Order of two Bloch levels at Γ in a base-centred orthorhombic lattice with space group Cmm2

A particle in the infinite continuum has H = −∇² + V, with

V = −0.3 C₁ − 0.4 C₂ − 0.4 C₃
C₁ = sin z
C₂ = cos x cos y
C₃ = cos x cos y cos z

The coordinates are the phases bᵢ·r of the conventional cell's reciprocal basis, so ∇² = ∂x² + 1.5∂y² + 2∂z², with energies in units of ħ²b₁²/2m. Reciprocal vectors G = (h, j, l) have integer entries with h + j even, and |G|² = h² + 1.5j² + 2l².

At Bloch vector k = (0, 0, 0), sector A is even under (x, y, z) → (−x, y, z), and odd under (x, −y, z). Sector B is odd under (−x, y, z) and (x, −y, z). Bound their lowest levels, E_A and E_B, and Δ = E_B − E_A.

Bounds are rounded outwards (lower ones down, upper ones up). Percentages, and bounds on Δ for this V, come from the printed numbers.

Term by term V ≥ −(0.3×1 + 0.4×1 + 0.4×1) = −1.1, and subdividing the cell proves V ≥ v = −0.901.

Sector A has symmetrized waves of kinetic energy 2.5, 4.5, 4.5, …, of which eleven are needed.

function | kinetic energy t | mean square
f₁ = cos x sin y | 2.5 | 1/4
f₂ = cos x sin y sin z | 4.5 | 1/8
f₃ = sin 2y | 6 | 1/2
f₄ = sin 2y sin z | 8 | 1/4
f₅ = sin 2y cos z | 8 | 1/4
f₆ = cos 2x sin 2y | 10 | 1/4
f₇ = cos x sin y cos 2z | 10.5 | 1/8
f₈ = cos 2x sin 2y sin z | 12 | 1/8
f₉ = cos 2x sin 2y cos z | 12 | 1/8
f₁₀ = sin 2y sin 2z | 14 | 1/4
f₁₁ = cos 2x sin 2y sin 2z | 18 | 1/8

C₁f₁ = f₂
C₂f₁ = (1/4) f₃ + (1/4) f₆
C₃f₁ = (1/4) f₅ + (1/4) f₉
Vf₁ = −0.3 f₂ − 0.1 f₃ − 0.1 f₅ − 0.1 f₆ − 0.1 f₉
C₁f₂ = (1/2) f₁ − (1/2) f₇
C₂f₂ = (1/4) f₄ + (1/4) f₈
C₃f₂ = (1/8) f₁₀ + (1/8) f₁₁
Vf₂ = −0.15 f₁ − 0.1 f₄ + 0.15 f₇ − 0.1 f₈ − 0.05 f₁₀ − 0.05 f₁₁

So f₁ has energy θ = 2.5, and squared couplings (after normalization) w₂ = 0.3²/2 = 0.045, w₃ = 0.1²×2 = 0.02, w₅ = 0.1² = 0.01, w₆ = 0.1² = 0.01 and w₉ = 0.1²/2 = 0.005. Orthogonal to f₁ and f₂, H ≥ t + v ≥ 4.5 − 0.901 = 3.599. So E = 2.4659 is a lower bound if the Schur complement of H − E on f₁ and f₂ is nonnegative. Each other function lowers that by at most the product of its couplings over t + v − E, which leaves 1/4 × [[a, b], [b, c]], with
a = 0.0341 − 0.02/2.6331 − 0.01/4.6331 − 0.01/6.6331 − 0.005/8.6331 ≥ 0.02225
c = 1.01705 − 0.01/4.6331 − 0.01125/7.1331 − 0.005/8.6331 − 0.0025/10.6331 − 0.00125/14.6331 ≥ 1.01241
b = −0.15
As a > 0 and ac ≥ b², E_A ≥ 2.4659. From above, f₁ + u f₂ has energy (2.5 − 0.3 u + 2.25 u²)/(1 + 0.5 u²), and u = 0.15 gives E_A ≤ 2.4778.

Sector B starts at t = 2.5, 4.5, 4.5, …, of which seven are needed.

function | t | mean square
g₁ = sin x sin y | 2.5 | 1/4
g₂ = sin x sin y sin z | 4.5 | 1/8
g₃ = sin 2x sin 2y | 10 | 1/4
g₄ = sin x sin y cos 2z | 10.5 | 1/8
g₅ = sin 2x sin 2y cos z | 12 | 1/8
g₆ = sin 2x sin 2y sin z | 12 | 1/8
g₇ = sin 2x sin 2y sin 2z | 18 | 1/8

C₁g₁ = g₂
C₂g₁ = (1/4) g₃
C₃g₁ = (1/4) g₅
Vg₁ = −0.3 g₂ − 0.1 g₃ − 0.1 g₅
C₁g₂ = (1/2) g₁ − (1/2) g₄
C₂g₂ = (1/4) g₆
C₃g₂ = (1/8) g₇
Vg₂ = −0.15 g₁ + 0.15 g₄ − 0.1 g₆ − 0.05 g₇

Here θ = 2.5, and w₂ = 0.3²/2 = 0.045, w₃ = 0.1² = 0.01 and w₅ = 0.1²/2 = 0.005. Keeping g₁ and g₂, with E = 2.4756 below 4.5 − 0.901:
a = 0.0244 − 0.01/6.6234 − 0.005/8.6234 ≥ 0.02231
c = 1.0122 − 0.01125/7.1234 − 0.005/8.6234 − 0.00125/14.6234 ≥ 1.00995
b = −0.15
As a > 0 and ac ≥ b², E_B ≥ 2.4756. From above, g₁ + u g₂ has energy (2.5 − 0.3 u + 2.25 u²)/(1 + 0.5 u²), and u = 0.15 gives E_B ≤ 2.4778.

So far −0.0022 ≤ Δ ≤ 0.0119, which leaves the order open. Now let P project on a sector's n functions of least kinetic energy, listed above or not. Ritz's upper bound ignores the rest. Schur's lower bound keeps the couplings to them, but lowers V to −0.901 among them. Aronszajn's lowers W = V + 0.901 ≥ 0 to WP(PWP)⁻¹PW, and also bounds the second level, which Temple's inequality needs.

sector | n | Ritz (upper) | Schur | Aronszajn | Temple | (upper − best lower)/splitting | time
A | 1 | 2.500 | 2.449 | 2.451 | 2.418 | 650% | 4 ms
A | 3 | 2.478 | 2.465 | 2.466 | 2.455 | 159% | 3 ms
A | 7 | 2.46892 | 2.46826 | 2.46827 | 2.46611 | 8.6% | 3 ms
A | 16 | 2.468343 | 2.468326 | 2.468326 | 2.468240 | 0.23% | 4 ms
A | 36 | 2.46832721 | 2.46832719 | 2.46832719 | 2.46832707 | 0.00027% | 6 ms
B | 1 | 2.500 | 2.458 | 2.460 | 2.445 | 531% | 3 ms
B | 3 | 2.4778 | 2.4756 | 2.4756 | 2.4701 | 29% | 3 ms
B | 7 | 2.47641 | 2.47580 | 2.47580 | 2.47384 | 8.1% | 3 ms
B | 16 | 2.47586102 | 2.47586067 | 2.47586067 | 2.47585764 | 0.0046% | 4 ms
B | 36 | 2.47586070 | 2.47586068 | 2.47586068 | 2.47586061 | 0.00027% | 5 ms

Hence 0.00753347 ≤ Δ ≤ 0.00753351, and A is lower. Among all the levels at this k (uncertified), E_A is band 5 and E_B is band 6.

First-order perturbation theory gives Δ = 0, missing the splitting. Second order gives 2.5 − 0.045/2 − 0.02/3.5 − 0.01/5.5 − 0.01/7.5 − 0.005/9.5 ≈ 2.46811 for A, which is provably too low, by about 2.9% of |Δ|. For B it gives 2.5 − 0.045/2 − 0.01/7.5 − 0.005/9.5 ≈ 2.47564, which is provably too low, by about 2.9% of |Δ|.

With λV in place of V, the two unrounded second-order sums predict Δ ≈ 0.007532 λ².

λ | predicted | certified Δ
−1 | 0.00753 | [0.00753, 0.00754]
0.25 | 0.000471 | [0.000470, 0.000471]
0.5 | 0.00188 | [0.00188, 0.00189]
1 | 0.00753 | [0.00753, 0.00754]
2 | 0.0301 | [0.0301, 0.0302]
4 | 0.121 | [0.120, 0.121]